Two-sided bounds for a Dirac particle in an inverse cube root

In the continuum in two dimensions (ħ = c = 1, unit mass), the radial Dirac equations are G′ + κG/r = (1 + E − V)F and F′ − κF/r = (1 − E + V)G, with V = −0.5/r^(1/3). Bound the lowest level above −1 for κ = −1/2, κ = −3/2 and κ = 1/2. Errors are relative to the binding energy 1 − E.

Bounds are rounded outwards (lower ones down, upper ones up). Errors come from the printed numbers.

Eliminating F shows that Q = ∫[(G′ + κG/r)²/(1 + E − V) + (1 − E + V)G²] dr vanishes on an eigenfunction. Its denominator is positive for E > −1, as V ≤ 0. Completing the square with any guess y(r) for −F/G gives Q ≥ ∫(1 + y²)(L − E)G² dr, where L = V + (1 − y² + y′ − 2κy/r)/(1 + y²). So E ≥ inf L. Since Q falls as E rises, any G with Q < 0 at a trial energy under 1 puts a level below it (Talman's minimax). Averages are taken in G². From a simple start, and with coefficients from convex optimization, each step adds the term that does best and can be rounded and proved in interval arithmetic, with near ties going to the shorter formula. A few of the others, picked by rank, are compared with it, using unrounded and uncertified optima. The tables give L at a few radii, the lower bound's error, and the time to round and prove it. Errors are measured from the middle of a validated node count's interval.

Take κ = −1/2.
1. With y = 0.2, L = V + (0.96 + 0.2/r)/1.04 ≥ 0.612, tightest at r ≈ 1.2.
2. Adding r/(2 + r) removes 91% of the error. That gain would be 93% as large with e^(−0.5r) and 47% with r/(4 + r²). With y = 0.075 + 0.23r/(2 + r), y′ + y/r = 0.075/r + 0.23(4 + r)/(2 + r)² and L ≥ 0.6518, tightest at r ≈ 0.59 and 3.2.
3. Adding 1/(0.2 + r) removes 69% of the error. That gain would be 96% as large with e^(−5r) and 27% with r/√(0.01 + r²). With y = 0.086 + 0.209r/(2 + r) − 0.0139/(0.2 + r), y′ + y/r = 0.086/r + 0.209(4 + r)/(2 + r)² − 0.0695/(r(1 + 5r)²) and L ≥ 0.6544, tightest at r ≈ 0.43 and 2.5.
4. Adding r/√(4 + r²) removes 76% of the error. That gain would be 76% as large with e^(−0.1r) and 9.3% with r/(0.5 + r). With y = 0.0814 + 0.268r/(2 + r) − 0.01297/(0.2 + r) − 0.0353r/√(4 + r²), y′ + y/r = 0.0814/r + 0.268(4 + r)/(2 + r)² − 0.06485/(r(1 + 5r)²) − 0.0353(8 + r²)/(4 + r²)^(3/2) and L ≥ 0.65528, tightest at r ≈ 0.96 and 3.6.
A node count gives 0.655556 < E < 0.655557.
step | L(0.2) | L(0.93) | L(2.1) | L(4) | L(7) | error | time
1 | 1.030 | 0.618 | 0.624 | 0.656 | 0.689 | 13% | 20 ms
2 | 0.6961 | 0.6531 | 0.6528 | 0.6523 | 0.6569 | 1.1% | 0.1 s
3 | 0.6571 | 0.6554 | 0.6546 | 0.6558 | 0.6623 | 0.34% | 0.2 s
4 | 0.65632 | 0.65529 | 0.65547 | 0.65531 | 0.65752 | 0.080% | 0.4 s
G = √r e^(−0.38r) has ⟨V⟩ ≈ −0.411914 and ⟨0.38²/(1.6581 − V)⟩ ≈ 0.069995, whose sum is below −0.3419, so E ≤ 0.6581 (0.74%). G = √r e^(−0.462√(r² + 1.44)) has ⟨V⟩ ≈ −0.4152778 and ⟨(0.462r/√(1.44 + r²))²/(1.65588 − V)⟩ ≈ 0.0711524, whose sum is below −0.34412, so E ≤ 0.65588 (0.094%). The Schrödinger equation gives about 0.656512, rest mass included, which these bounds exclude even without the node count.

Take κ = −3/2.
1. With y = 0.16, L = V + (0.9744 + 0.48/r)/1.0256 ≥ 0.7511, tightest at r ≈ 4.7.
2. Adding r/(5 + r) removes 97% of the error. That gain would be 97% as large with e^(−0.2r). With y = 0.056 + 0.1879r/(5 + r), y′ + 3y/r = 0.168/r + 0.1879(20 + 3r)/(5 + r)² and L ≥ 0.76066, tightest at r ≈ 7.2.
3. Adding r/(4 + r²) removes 60% of the error. That gain would be 78% as large with e^(−0.2r). With y = 0.037 + 0.2105r/(5 + r) + 0.0417r/(4 + r²), y′ + 3y/r = 0.111/r + 0.2105(20 + 3r)/(5 + r)² + 0.0834(8 + r²)/(4 + r²)² and L ≥ 0.76084, tightest at r ≈ 7.0.
A node count gives 0.7609578 < E < 0.7609579.
step | L(1) | L(3.3) | L(5.7) | L(8.8) | L(10) | error | time
1 | 0.9181 | 0.7561 | 0.7523 | 0.7611 | 0.7648 | 4.1% | 20 ms
2 | 0.77073 | 0.76080 | 0.76073 | 0.76077 | 0.76099 | 0.12% | 0.1 s
3 | 0.76089 | 0.76087 | 0.76087 | 0.76093 | 0.76109 | 0.049% | 0.3 s
G = r^(3/2) e^(−0.32r) has ⟨V⟩ ≈ −0.2881342 and ⟨0.32²/(1.76186 − V)⟩ ≈ 0.0499854, whose sum is below −0.23814, so E ≤ 0.76186 (0.38%). G = r^(3/2) e^(−0.369√(r² + 9)) has ⟨V⟩ ≈ −0.28805816 and ⟨(0.369r/√(9 + r²))²/(1.761029 − V)⟩ ≈ 0.04908696, whose sum is below −0.238971, so E ≤ 0.761029 (0.030%).

Take κ = 1/2.
1. With y = −0.2, L = V + (0.96 + 0.2/r)/1.04 ≥ 0.612, tightest at r ≈ 1.2.
2. Adding 1/(0.5 + r) removes 98% of the error. That gain would be 99% as large with r/(0.2 + r). With y = 0.204 − 1.287/(0.5 + r), y′ − y/r = −0.204/r + 2.574(1 + 4r)/(r(1 + 2r)²) and L ≥ 0.7541, tightest at r ≈ 1.4 and 5.6.
3. Adding e^(−0.5r) removes 44% of the error. That gain would be 95% as large with r/(25 + r²). With y = 0.24 − 1.58/(0.5 + r) + 0.203e^(−0.5r), y′ − y/r = −0.24/r + 3.16(1 + 4r)/(r(1 + 2r)²) − 0.1015(2 + r)e^(−0.5r)/r and L ≥ 0.7556, tightest at r ≈ 4.5.
A node count gives 0.757520 < E < 0.757521.
step | L(1) | L(3) | L(5.4) | L(8.5) | L(10) | error | time
1 | 0.615 | 0.640 | 0.674 | 0.701 | 0.710 | 60% | 10 ms
2 | 0.7596 | 0.7566 | 0.7542 | 0.7563 | 0.7583 | 1.4% | 0.1 s
3 | 0.7561 | 0.7570 | 0.7558 | 0.7561 | 0.7561 | 0.79% | 0.2 s
G = r^(3/2) e^(−0.33r) has ⟨V⟩ ≈ −0.2911049 and ⟨(2/r − 0.33)²/(1.75806 − V)⟩ ≈ 0.0491595, whose sum is below −0.24194, so E ≤ 0.75806 (0.22%). G = r^(3/2) e^(−0.364√(r² + 4)) has ⟨V⟩ ≈ −0.2927501 and ⟨(2/r − 0.364r/√(4 + r²))²/(1.75769 − V)⟩ ≈ 0.0504349, whose sum is below −0.24231, so E ≤ 0.75769 (0.070%).

Without the node counts, the best bounds above put E(−3/2) − E(−1/2) between 0.10496 and 0.10575, and E(1/2) − E(−3/2) between −0.0055 and −0.0031, which fixes the sign of this spin–orbit splitting.